Casimir bounds for V₈Cr₆ as a hexacapped hexagonal bipyramid

Sites 1…6 are Cr³⁺ (s = 3/2); sites 7…14 are V⁴⁺ (s = 1/2). H = Σ J Sᵢ·Sⱼ over 36 bonds (model values, cm⁻¹):
J = 120 on 7–13, 8–14, 9–13, 10–14, 11–13, 12–14
J = 30 on 1–13, 1–14, 2–13, 2–14, 3–13, 3–14, 4–13, 4–14, 5–13, 5–14, 6–13, 6–14
J = 20 on 1–7, 1–12, 2–7, 2–8, 3–8, 3–9, 4–9, 4–10, 5–10, 5–11, 6–11, 6–12
J = 12 on 1–2, 1–6, 2–3, 3–4, 4–5, 5–6
Bound E₀, the lowest of its 1,048,576 energies, by splitting H into solvable pieces.

Bounds are rounded outwards (lower ones down, upper ones up). Gaps, the slack and its shares come from the printed numbers.

If H is a sum of pieces, E₀ is at least the sum of their lowest eigenvalues. S(A) sums the spins on the sites A, so S(A)² = Σ s(s+1) + 2Σ Sᵢ·Sⱼ. Two such spins of sizes a and b, coupled to c (written a ⊗ b → c), have S(A)·S(B) = [c(c+1) − a(a+1) − b(b+1)]/2. Images are under the 12 symmetries generated by (2 6)(3 5)(7 12)(8 11)(9 10)(13 14) and (1 2)(3 6)(4 5)(8 12)(9 11).

Minimizing each bond, E₀ ≥ −6×12×(3/2)×(3/2 + 1) − 12×20×(1/2)×(3/2 + 1) − 12×30×(1/2)×(3/2 + 1) − 6×120×(1/2)×(1/2 + 1) = −1560. That would need S₁₃·S(1…7,9,11) = −6×1.25 − 3×0.75 = −9.75, below its minimum −5.75.

A star is a site with some of its neighbours. A linear program shares the couplings among stars:
  24 S₁₃·S(1…7,9,11) ≥ −24×(1/2)×(21/2 + 1) = −138; likewise S₁₄·S(1…6,8,10,12)
  6 S₁·S(2,6,7,12,13,14) ≥ −6×(3/2)×(5 + 1) = −54 [6 images]
  14 S₇·S(1,2,13) ≥ −14×(1/2)×(7/2 + 1) = −31.5 [6 images]
  82 S₁₃·S(7,9,11) ≥ −82×(1/2)×(3/2 + 1) = −102.5; likewise S₁₄·S(8,10,12)
Pairs in several pieces get their full J: 2×6 = 12 on 1–2; 14 + 6 = 20 on 1–7; 24 + 6 = 30 on 1–13; 82 + 24 + 14 = 120 on 7–13 (and pairs equivalent by symmetry). So E₀ ≥ −2×138 − 6×54 − 6×31.5 − 2×102.5 = −994. No weights do better: ⟨Sᵢ·Sⱼ⟩ = −17/6 on 1–2; −11/12 on 1–7; −0.75 on 1–13; −5/12 on 7–13 (and images) obeys all such inequalities at this energy. But it makes S(1,2,7,13)² = 9 + 2×(−17/6 − 2×11/12 − 2×0.75 − 5/12) = −25/6, below its minimum 0.

Adding triangles and tetrahedra:
  18 S₁₃·S(1,4,7,9,11) ≥ −18×(1/2)×(9/2 + 1) = −49.5 [6 images]
  6 S(1,2,7,13)² ≥ 0 [6 images]
  8 S₇·S(1,2,13) ≥ −8×(1/2)×(7/2 + 1) = −18 [6 images]
  46 S₁₃·S(7,9,11) ≥ −46×(1/2)×(3/2 + 1) = −57.5; likewise S₁₄·S(8,10,12)
Pairs in several pieces get their full J: 12 + 8 = 20 on 1–7; 18 + 12 = 30 on 1–13; 46 + 3×18 + 12 + 8 = 120 on 7–13 (and pairs equivalent by symmetry). Subtract the squares' s(s+1) terms, 72×0.75 + 72×3.75 = 324. So E₀ ≥ −6×49.5 − 6×18 − 2×57.5 − 324 = −844. Bicliques such as S(13,14)·S(1…6) gain nothing.

S(A)², S(B)² and S(A)·S(B) commute, so mixed pieces are solvable too, bonded or not:
  26 S₁₃·S(1…7,9,11) + (16/11) S(1…7,9,11)² is least at 1/2 ⊗ 7/2 → 3: 26×(−9/4) + (16/11)×(63/4) = −783/22 [2 images]
  −(16/11) S(1,2)·S(4,5,10,14) + (4/11) S(1,2)² + (8/11) S(4,5,10,14)² is least at 3 ⊗ 3 → 6: −(16/11)×9 + (4/11)×12 + (8/11)×12 = 0 [6 images]
  −(16/11) S(1,7)·S(3,8,9,14) + (4/11) S(1,7)² + (8/11) S(3,8,9,14)² is least at 2 ⊗ 2 → 4: −(16/11)×4 + (4/11)×6 + (8/11)×6 = 8/11 [12 images]
  12 S₇·S(1,2,13) + 2 S(1,2,13)² is least at 1/2 ⊗ 3/2 → 1: 12×(−5/4) + 2×(15/4) = −15/2 [6 images]
  (854/11) S₁₃·S(7,9,11) ≥ −(854/11)×(1/2)×(3/2 + 1) = −2135/22; likewise S₁₄·S(8,10,12)
Pairs in several pieces get their full J: 4 + 2×32/11 + 16/11 + 8/11 = 12 on 1–2; 2×32/11 − 4×16/11 = 0 on 1–3, 1–4; 12 + 32/11 + 3×16/11 + 8/11 = 20 on 1–7; 32/11 − 2×16/11 = 0 on 1–8, 1–9, 7–9; 26 + 4 + 2×16/11 − 2×16/11 = 30 on 1–13; 2×16/11 − 2×16/11 = 0 on 7–8, 7–14; 854/11 + 26 + 12 + 3×16/11 = 120 on 7–13 (and pairs equivalent by symmetry). Subtract the squares' s(s+1) terms, 60×(3/4) + (744/11)×(15/4) = 3285/11. So E₀ ≥ −2×783/22 + 12×8/11 − 6×15/2 − 2×2135/22 − 3285/11 = −6602/11.

Any state's mean energy bounds E₀ from above. A collinear state with 2, 4, 6…12 down frustrates 1–13, 1–14, 2–7, 2–8, 3–13, 3–14, 4–9, 4–10, 5–13, 5–14, 6–11, 6–12 and gives −6×30 − 6×27 − 6×22.5 − 6×15 + 6×15 + 6×22.5 = −342. In a coupled state Sᵢ acts as gᵢS(A) (projection theorem), with g = 1 at first. Joining A to B adds the energy K times the product S(A)·S(B), where K = Σ J gᵢgⱼ over the bonds between them:
  Align S(1,3) to 3: g = 1/2.
  Align S(4,6) to 3: g = 1/2.
  Align S(7,9,11) to 3/2: g = 1/3.
  Align S(8,10,12) to 3/2: g = 1/3.
  S(8,10,12) with S₁₄, 3/2 ⊗ 1/2 → 1: product (2 − 3.75 − 0.75)/2 = −1.25, K = 3×120×(1/3) = 120, energy −150; g scales by (3.75 − 1.25)/2 = 5/4 and −1/4.
  S(1,3) with S₂, 3 ⊗ 3/2 → 3/2: product (3.75 − 12 − 3.75)/2 = −6, K = 2×12×(1/2) = 12, energy −72; g scales by (12 − 6)/3.75 = 8/5 and −3/5.
  S(7,9,11) with S(8,10,12,14), 3/2 ⊗ 1 → 1/2: product (0.75 − 3.75 − 2)/2 = −2.5, K = 0, energy 0; g scales by (3.75 − 2.5)/0.75 = 5/3 and −2/3.
  S(1,2,3) with S₅, 3/2 ⊗ 3/2 → 3: product (12 − 3.75 − 3.75)/2 = 2.25, K = 0, energy 0; g scales by 1/2 and 1/2.
  S(7…12,14) with S₁₃, 1/2 ⊗ 1/2 → 0: product (0 − 0.75 − 0.75)/2 = −0.75, K = 3×120×(5/9) = 200, energy −150.
  S(1,2,3,5) with S(4,6), 3 ⊗ 3 → 0: product (0 − 12 − 12)/2 = −12, K = 2×12×(2/5)×(1/2) + 2×12×(1/2)×(1/2) = 10.8, energy −129.6.
So E₀ ≤ −2×150 − 72 − 129.6 = −501.6, with S = 0.

method | certified E₀ | relative gap to −516.56
36 bonds | ≥ −1560.00 | 202%
+ 1370 stars | ≥ −994.00 | 92%
+ 36 triangles and tetrahedra | ≥ −844.00 | 63%
+ 129 bicliques | ≥ −844.00 | 63%
28 pieces as above | ≥ −600.19 | 16%
SDP, ⟨O†O⟩ ≥ 0 for O linear in the spins (13 moments, <0.1 s) | ≥ −828.76 | 60%
SDP, O quadratic (342 moments, 0.3 s) | ≥ −527.22 | 2.1%
collinear | ≤ −342.00 | 34%
coupled | ≤ −501.60 | 2.9%
matrix-product state (80 multiplets kept, S = 0, 2 s) | ≤ −516.56 | 0

Uncertified ⟨Sᵢ·Sⱼ⟩, averaged over images, in the matrix-product state (coupled state in brackets): −2.82 (−2.80) on 1–2, −0.09 (0.00) on 1–7, 0.01 (0.00) on 1–13, −0.41 (−0.42) on 7–13. The last split's slack, −516.56 + 600.19 = 83.63, divides among its pieces by how far their means in that state (from unrounded correlations) exceed their minima:
piece | mean | minimum | share with images
12 S₇·S(1,2,13) + 2 S(1,2,13)² | −1.9 | −7.5 | 40%
26 S₁₃·S(1…7,9,11) + (16/11) S(1…7,9,11)² | −25.7 | −783/22 | 24%
−(16/11) S(1,2)·S(4,5,10,14) + (4/11) S(1,2)² + (8/11) S(4,5,10,14)² | 2.24 | 0 | 16%
−(16/11) S(1,7)·S(3,8,9,14) + (4/11) S(1,7)² + (8/11) S(3,8,9,14)² | 1.73 | 8/11 | 14%
(854/11) S₁₃·S(7,9,11) | −94.7 | −2135/22 | 6%